The ⁴Z terms of i²¹ with a reversed quadrupole force: a test of Hund's first rule by pair counting

21 electrons occupy the 26 states of one l = 6 shell, without spin–orbit coupling. With n_λ the number of pairs of orbital angular momentum λ,
H = 100 n₀ − 60 n₁ − 38 n₂ − 68 n₃ − 30 n₄ − 29 n₅ + 14 n₆ + 19 n₇ + 50 n₈ + 34 n₉ + 39 n₁₀ − 26 n₁₁ − 34 n₁₂,
scaled and rounded from Coulomb repulsion on a sphere's surface, with the monopole part dropped and the quadrupole part reversed. Bound E, the lowest of the four ⁴Z terms, and compare it with the term that Hund's rules pick.

Bounds are rounded outwards (lower ones down, upper ones up), and the distance to Hund's term down. Gaps and percentages come from the printed numbers.

Hund's term ⁶Z occurs once and contains the determinant with m = 6, …, −6 up and m = 6, 5, 4, 3, 2, 1, 0, −1 down. That has n₀ = 8/13, n₁ = 72/13, n₂ = 40/13, n₃ = 168/13, n₄ = 72/13, n₅ ≈ 20.75, n₆ = 8, n₇ ≈ 29.06, n₈ = 136/13, n₉ ≈ 37.96, n₁₀ = 168/13, n₁₁ ≈ 47.77 and n₁₂ = 200/13, so, from the unrounded numbers, E(⁶Z) ≈ −817.75.

Minimizing ⟨H⟩ over mean n_λ ≥ 0, under conditions that every state obeys, bounds E from below. Of the 210 pairs, spin 3/2 makes Y = n₁ + n₃ + n₅ + n₇ + n₉ + n₁₁ = S(S + 1)/2 + 3·21·19/8 = 303/2 triplets. L = 20 fixes X = 2 n₁ + 6 n₂ + 12 n₃ + 20 n₄ + 30 n₅ + 42 n₆ + 56 n₇ + 72 n₈ + 90 n₉ + 110 n₁₀ + 132 n₁₁ + 156 n₁₂ at 420 + 21·19·42 = 17178. So E ≥ −10109.1, at n₃ = 99.55, n₁₁ = 51.95 and n₁₂ = 117/2. The squares of the charge and spin multipoles of rank k ≤ 12 can't be negative: G_k = 21 + 2 Σ R_k n_λ ≥ 0 and G′_k = 63 + 2 (Σ_(λ odd) − 3 Σ_(λ even)) R_k n_λ ≥ 0, with the 6j symbol R_k = 13(−1)^λ{6 6 λ; 6 6 k}. The five holes form pairs too. In a channel of w = 2λ + 1 (singlet) or 3(2λ + 1) (triplet) states, reordering the operators counts h_λ = n_λ + w(1 − 2·21/26) ≥ 0 of them, so n₀ ≥ 8/13, n₁ ≥ 72/13, n₂ ≥ 40/13, n₃ ≥ 168/13, n₄ ≥ 72/13, n₅ ≥ 264/13, n₆ ≥ 8, n₇ ≥ 360/13, n₈ ≥ 136/13, n₉ ≥ 456/13, n₁₀ ≥ 168/13, n₁₁ ≥ 552/13 and n₁₂ ≥ 200/13. With v particles unpaired (the seniority), the quasi-spin Casimir gives n₀ = (21 − v)(7 − v)/52. Only v = 5 occurs here, so n₀ = 8/13.

Each step imposes the violated condition that raises the bound most. Only the closest runners-up are named, and bounds come from the unrounded minima.
1. Imposing n₉ ≥ 456/13 gives E ≥ −7488.9, at n₃ ≈ 87.27, n₉ = 456/13, n₁₁ = 583/20 and n₁₂ = 117/2. In its place, n₇ ≥ 360/13 would give −8126.4, G′₃ (which was −169) would give −8651.0 and G₁₂ (which was −57) would give −8869.9.
2. Imposing n₇ ≥ 360/13 gives E ≥ −5506.1, at n₃ ≈ 69.73, n₇ = 360/13, n₉ = 456/13, n₁₁ ≈ 19.00 and n₁₂ = 117/2. In its place, G′₂ (which was −88) would give −6044.8, G′₃ (which was −155) would give −6155.6 and n₈ ≥ 136/13 would give −6302.6.
3. G′₂ = 63 − (2310 n₀ − 715 n₁ + 1827 n₂ − 460 n₃ + 840 n₄ − 85 n₅ − 315 n₆ + 266 n₇ − 1110 n₈ + 385 n₉ − 825 n₁₀ + 1452 n₁₂)/385 is −129 there. Imposing G′₂ ≥ 0 gives E ≥ −3407.4, at n₃ ≈ 60.71, n₇ = 360/13, n₉ = 456/13, n₁₀ ≈ 23.55, n₁₁ ≈ 28.03 and n₁₂ ≈ 34.95. In its place, n₈ ≥ 136/13 would give −4319.8.
4. G₁₂ ≈ 21 + 2 n₀ − 1.7143 n₁ + 1.2571 n₂ − 0.7857 n₃ + 0.416 n₄ − 0.1849 n₅ + 0.0681 n₆ − 0.0204 n₇ + 0.0049 n₈ − 0.0009 n₉ + 0.0001 n₁₀ − 1×10⁻⁵ n₁₁ + 4×10⁻⁷ n₁₂ is −27.3 there. Imposing G₁₂ ≥ 0 gives E ≥ −2399.8, at n₃ ≈ 37.14, n₄ ≈ 21.10, n₇ = 360/13, n₉ = 456/13, n₁₀ ≈ 22.64, n₁₁ ≈ 51.59 and n₁₂ ≈ 14.76. In its place, n₅ ≥ 264/13 would give −2479.8.
5. Imposing n₅ ≥ 264/13 gives E ≥ −1867.2, at n₃ ≈ 27.98, n₄ ≈ 12.83, n₅ = 264/13, n₇ = 360/13, n₉ = 456/13, n₁₀ ≈ 25.96, n₁₁ ≈ 40.44 and n₁₂ ≈ 19.71. In its place, G₆ (which was −33) would give −1994.2.
6. G′₁ = 63 + (126 n₀ − 41 n₁ + 117 n₂ − 36 n₃ + 96 n₄ − 27 n₅ + 63 n₆ − 14 n₇ + 18 n₈ + 3 n₉ − 39 n₁₀ + 24 n₁₁ − 108 n₁₂)/21 is −69 there. Imposing G′₁ ≥ 0 gives E ≥ −1608.1, at n₃ = 285/13, n₄ = 931/51, n₅ = 264/13, n₇ = 360/13, n₉ = 456/13, n₁₀ ≈ 25.72, n₁₁ = 93/2 and n₁₂ ≈ 14.52. In its place, n₁ ≥ 72/13 would give −1671.6.
7. Imposing n₀ ≥ 8/13 gives E ≥ −1495.2, at n₀ = 8/13, n₃ = 285/13, n₄ = 887/51, n₅ = 264/13, n₇ = 360/13, n₉ = 456/13, n₁₀ ≈ 26.19, n₁₁ = 93/2 and n₁₂ ≈ 14.30. In its place, G₄ (which was −26) would give −1499.8.
8. G₄ = 21 + (47124 n₀ + 35904 n₁ + 17136 n₂ − 2907 n₃ − 17297 n₄ − 20880 n₅ − 12600 n₆ + 3066 n₇ + 16542 n₈ + 16632 n₉ − 1584 n₁₀ − 22869 n₁₁ + 9801 n₁₂)/23562 is −23.8 there. Imposing G₄ ≥ 0 gives E ≥ −1403.2, at n₀ = 8/13, n₁ ≈ 8.07, n₃ ≈ 13.18, n₄ ≈ 15.06, n₅ = 264/13, n₇ = 360/13, n₈ ≈ 10.05, n₉ = 456/13, n₁₀ ≈ 14.74, n₁₁ ≈ 47.17 and n₁₂ ≈ 18.04. In its place, n₂ ≥ 40/13 would give −1409.2.
9. Imposing n₂ ≥ 40/13 gives E ≥ −1360.5, at n₀ = 8/13, n₁ ≈ 11.92, n₂ = 40/13, n₃ ≈ 9.01, n₄ ≈ 13.85, n₅ = 264/13, n₇ = 360/13, n₈ ≈ 0.181, n₉ = 456/13, n₁₀ ≈ 26.31, n₁₁ ≈ 47.49 and n₁₂ ≈ 14.47. In its place, G′₈ (which was −30) would give −1384.1.
10. Imposing n₈ ≥ 136/13 gives E ≥ −1327.9, at n₀ = 8/13, n₁ ≈ 4.82, n₂ = 40/13, n₃ ≈ 16.71, n₄ ≈ 10.91, n₅ = 264/13, n₇ = 360/13, n₈ = 136/13, n₉ = 456/13, n₁₀ ≈ 16.21, n₁₁ ≈ 46.90 and n₁₂ ≈ 17.23. In its place, G₃ (which was −30) would give −1333.1.
11. G₆ = 21 + (14212 n₀ + 7106 n₁ − 1938 n₂ − 6460 n₃ − 3800 n₄ + 2451 n₅ + 5253 n₆ + 1086 n₇ − 4710 n₈ − 2365 n₉ + 5797 n₁₀ − 2904 n₁₁ + 484 n₁₂)/7106 is −7.0 there. Imposing G₆ ≥ 0 gives E ≥ −1313.6, at n₀ = 8/13, n₁ ≈ 4.22, n₂ = 40/13, n₃ ≈ 17.35, n₄ ≈ 2.38, n₅ = 264/13, n₆ ≈ 13.44, n₇ = 360/13, n₈ = 136/13, n₉ = 456/13, n₁₀ ≈ 8.13, n₁₁ ≈ 46.85 and n₁₂ ≈ 20.40. In its place, n₆ ≥ 8 would give −1319.3.
12. Imposing n₁₀ ≥ 168/13 gives E ≥ −1313.1, at n₀ = 8/13, n₁ ≈ 6.94, n₂ = 40/13, n₃ ≈ 14.41, n₄ ≈ 7.79, n₅ = 264/13, n₆ ≈ 5.06, n₇ = 360/13, n₈ = 136/13, n₉ = 456/13, n₁₀ = 168/13, n₁₁ ≈ 47.08 and n₁₂ ≈ 18.58. In its place, G′₃ (which was −26) would give −1313.2.
13. Imposing n₆ ≥ 8 gives E ≥ −1233.5, at n₀ = 8/13, n₁ ≈ 4.65, n₂ ≈ 6.12, n₃ ≈ 16.88, n₄ ≈ 1.96, n₅ = 264/13, n₆ = 8, n₇ = 360/13, n₈ = 136/13, n₉ = 456/13, n₁₀ = 168/13, n₁₁ ≈ 46.89 and n₁₂ ≈ 18.42. In its place, G₃ (which was −1.7) would give −1285.3.
14. Imposing n₄ ≥ 72/13 gives E ≥ −1190.6, at n₀ = 8/13, n₁ ≈ 5.16, n₂ = 40/13, n₃ ≈ 16.08, n₄ = 72/13, n₅ = 264/13, n₆ = 8, n₇ = 360/13, n₈ = 136/13, n₉ = 456/13, n₁₀ = 168/13, n₁₁ ≈ 47.18 and n₁₂ = 465/26. In its place, G′₄ (which was −9.4) would give −1214.0.
15. Imposing n₁ ≥ 72/13 gives E ≥ −1186.3, at n₀ = 8/13, n₁ = 72/13, n₂ = 40/13, n₃ = 815/52, n₄ = 72/13, n₅ = 264/13, n₆ = 8, n₇ = 360/13, n₈ = 136/13, n₉ = 456/13, n₁₀ = 168/13, n₁₁ ≈ 47.21 and n₁₂ = 465/26.
Now all 37 hold. The linear program's multipliers give a certificate, in which no term after the first is negative in this sector. Using Σ n_λ = 210,
H = −30843/26 + 74.7 h₉ + 71.6 h₇ + 32.7 h₅ + 188.6 h₀ + 48.5 h₂ + 113.4 h₈ + 89.1 h₁₀ + 87.9 h₆ + 51.6 h₄ + 11.5 h₁ + 16.4 (Y − 303/2) + 0.35 (X − 17178) ≥ −30843/26.

The best ⁴Z vector in 12 determinants, with n_λ ≈ 0.62, 5.54, 3.08, 13.59, 5.54, 20.74, 8.22, 28.73, 10.71, 36.66, 13.24, 46.24, 17.10, gives E ≤ −904.5. Its excess of 281.8 over −1186.3 comes from the certificate's terms (multiplier times value in the unrounded state), led by 74.7·1.58 for h₉ (42%), 71.6·1.04 for h₇ (26%), 89.1·0.316 for h₁₀ (10%), 113.4·0.247 for h₈ (10%) and 87.9·0.216 for h₆ (7%). The linear program (20 ms) leaves a gap of 325% of 86.7, that vector's distance to ⁶Z. For O cubic in the fermion operators, O†O + OO† ≥ 0 has no three-body part. These T1 and T2 conditions (0.3 s) raise the bound to −1114.2 (gap 242%).
So −296.5 ≤ E − E(⁶Z) ≤ −86.7, with the lower bound from the run with T1 and T2, whose own certificate isn't printed. The trial state proves that ⁶Z isn't the ground term.

Lower and upper bounds on the lowest term of each of these types, measured from ⁶Z:
term | how many | linear program | + T1, T2 | at most
⁴V | 13 | −418.2 | −382.8 | −214.3
⁴W | 10 | −408.5 | −366.9 | −172.2
⁴X | 8 | −395.9 | −345.9 | −130.3
⁴Y | 6 | −382.6 | −323.2 | −102.0
⁴Z | 4 | −368.6 | −296.5 | −86.7
⁴(L = 21) | 3 | −353.9 | −265.5 | −43.5
⁴(L = 22) | 2 | −338.5 | −232.8 | −64.5
⁴(L = 23) | 1 | −322.4 | −198.3 | −13.2
⁴(L = 24) | 1 | −304.3 | −161.6 | −69.3